Inner projections for two particles in a two-dimensional trap, with van der Waals repulsion

Two particles in ℝ² have H = ½(p₁² + p₂² + r₁² + r₂²) + V in oscillator units, with V = 500/r⁶ at distance r. E is the second level with relative angular momentum 3 (as for polarized fermions) and an unexcited centre of mass.

Bounds are rounded outwards (lower ones down, upper ones up). Gaps come from the printed numbers.

Write the state as f(r) times the free r³ exp(−r²/4). On f, H = 5 + K + V, and means ⟨…⟩ have the weight r⁷ exp(−r²/2). Here Krᵏ = k rᵏ − k(k + 6) rᵏ⁻², so Kr = −7/r + r, Kr² = −16 + 2r² and Kr³ = −27r + 3r³. Its levels are 0, 2, 4, 6, … ⟨Krᵏ⟩ = 0 and ⟨r⟩ = μ = (35/16)√(π/2) ≈ 2.741625 give ⟨r⁻¹⟩ = (1/7)μ, ⟨r²⟩ = 8, ⟨r³⟩ = 9μ, ⟨r⁴⟩ = 80, ⟨r⁵⟩ = 99μ, ⟨r⁶⟩ = 960, ⟨r⁷⟩ = 1287μ, ⟨r⁸⟩ = 13440, ⟨r⁹⟩ = 19305μ, ⟨r¹⁰⟩ = 215040, ⟨r¹¹⟩ = 328185μ and ⟨r¹²⟩ = 3870720.

Schwarz's inequality gives V ≥ |g⟩⟨g|/⟨g²/V⟩ for any g. Choosing g = (K − ε)f makes this weaker repulsion solvable: it lifts as many of K's levels above ε as the quadratic form G = ⟨fg⟩ + ⟨g²/V⟩ has negative directions. Try f = 1 − (1/8)r², with Kf = 2 − (1/4)r² and 1/V = r⁶/500:
⟨f²⟩ = ⟨1 − (1/4)r² + (1/64)r⁴⟩ = 1 − 2 + 5/4 = 1/4
⟨r⁶f²⟩ = ⟨r⁶ − (1/4)r⁸ + (1/64)r¹⁰⟩ = 960 − 3360 + 3360 = 960.
So G = (48/25)(ε − 2)² − (1/4)(ε − 2), negative from 2.000 to 2.130. Hence E − 5 ≥ 2.130.

At ε = 3.565, one of two levels must be lifted:
f = 1 − 2.5779r + 1.7184r² − 0.30037r³
g ≈ 18.0453/r − 31.0594 + 14.7223r − 2.6893r² + 0.169709r³ (used unrounded)
⟨fg⟩ ≈ −0.41408
⟨g²/V⟩ ≈ 0.41358.
G ≈ −0.00050 < 0, so E − 5 ≥ 3.565. Bazley's projection on 2, 3, 4, 8 and 16 of K's eigenfunctions gives 2.455, 3.371, 3.531, 3.556 and 3.58008.

Building f from the first n of 1, r, r², …, with Rayleigh–Ritz in the same, encloses E − 5. Gaps are relative to V's shift of this level, about 1.58.
n | lower | upper | gap | time
3 | 2.93 | 8.17 | 332% | 10 ms
4 | 3.56 | 3.77 | 13% | 10 ms
6 | 3.574 | 3.590 | 1.0% | 20 ms
8 | 3.5774 | 3.5857 | 0.53% | 30 ms
12 | 3.58027 | 3.58099 | 0.046% | 60 ms
16 | 3.580542 | 3.580631 | 0.0056% | 0.11 s
24 | 3.5805788 | 3.5805807 | 0.00012% | 0.23 s
So 8.5805788 ≤ E ≤ 8.5805807.